A stack of three layers of electrons and holes

Fermions with the Coulomb interaction fill parallel planes, each with density 1/(πr_s²) and a neutralizing background in that plane, with no tunnelling. In Hartree units, we bound the ground-state energy per particle, ε, for d = 1.5, 3 and 10.

Layer | Height z | Charge | r_s | Flavours | Principal masses
1 | 0 | −1 | 4 | 2 | 1, 9
2 | d | 1 | 5 | 4 | 5, 45
3 | 2d | −1 | 3 | 1 | 1

Bounds on ε are rounded outwards (lower ones down, upper ones up). Gaps and the trial's gain come from the printed numbers.

A layer with ν flavours has kinetic energy at least t = 1/(ν m r_s²), and its Fermi sea has the exchange energy −8/(3π√ν r_s), with m the masses' geometric mean and exchange reduced by the ellipse. From above, each layer is independently a sea, a polarized sea or a crystal (a polarized determinant of Gaussians on a triangular lattice). Let x be its share of the particles.

Layer | Share x | t | Exchange | Best state | Kinetic | Potential
1 | 225/769 | 0.0104 | −0.139 | crystal | 0.0498 | −0.2358
2 | 144/769 | 0.000667 | −0.0789 | crystal | 0.0146 | −0.2082
3 | 400/769 | 0.1111 | −0.283 | sea | 0.1111 | −0.2829
So Σxt = 0.0610 and ε ≤ −0.180.

From below (Onsager, Lieb–Narnhofer), smear each charge of layer i, and its background, over a ball of radius Rᵢ, and let zᵢⱼ be the layers' distances. By Newton's theorem that can only lower repulsion, and leaves attraction alone if Rᵢ + Rⱼ ≤ zᵢⱼ. The smeared energy is positive, once the self-energies 3x/(5R) are added. A sheet's potential is −2πn|z|, so unsmearing the backgrounds costs xᵢ⟨|zᵢⱼ + h − h′| − zᵢⱼ⟩/r_s,j² for each ordered pair of layers, h and h′ being heights in their balls. Within a layer that's 18xR/(35r_s²). For hollow shells 3/5 and 18/35 become 1/2 and 2/3.

d = 1.5 | 1 | 2 | 3
R | 1 | 0.5 | 1
R/r_s | 0.25 | 0.10 | 0.33
self-energy | 0.1756 | 0.2247 | 0.3121
own background | 0.0094 | 0.0019 | 0.0297
Opposite charges about touch for 1–2 (1 + 0.5 ≤ 1.5) and 2–3 (0.5 + 1 ≤ 1.5). No two layers' balls overlap. So ε ≥ 0.0610 − 0.7124 − 0.0410, which certifies −0.693.

d = 3 | 1 | 2 | 3
R | 1.92 | 1.08 | 1.92
R/r_s | 0.48 | 0.22 | 0.64
self-energy | 0.0914 | 0.1040 | 0.1625
own background | 0.0181 | 0.0042 | 0.0571
Opposite charges about touch for 1–2 (1.92 + 1.08 ≤ 3) and 2–3 (1.08 + 1.92 ≤ 3). No two layers' balls overlap. So ε ≥ 0.0610 − 0.3579 − 0.0794, which certifies −0.377.

d = 10 | 1 | 2 | 3
R | 4.3 | 5.4 | 3.2
R/r_s | 1.1 | 1.1 | 1.1
self-energy | 0.0408 | 0.0208 | 0.0975
own background | 0.0404 | 0.0208 | 0.0951
Opposite charges about touch for 1–2 (4.3 + 5.4 ≤ 10). No two layers' balls overlap. So ε ≥ 0.0610 − 0.1591 − 0.1563, which certifies −0.255.

ε ≥ | d = 1.5 | d = 3 | d = 10
equal shells | −0.648 (R = 0.75) | −0.356 (R = 1.5) | −0.273 (R = 3)
unequal shells | −0.586 | −0.340 | −0.267
unequal balls | −0.693 | −0.377 | −0.255
best gap/0.241, the trial's gain over Σxt | 168% | 66% | 31%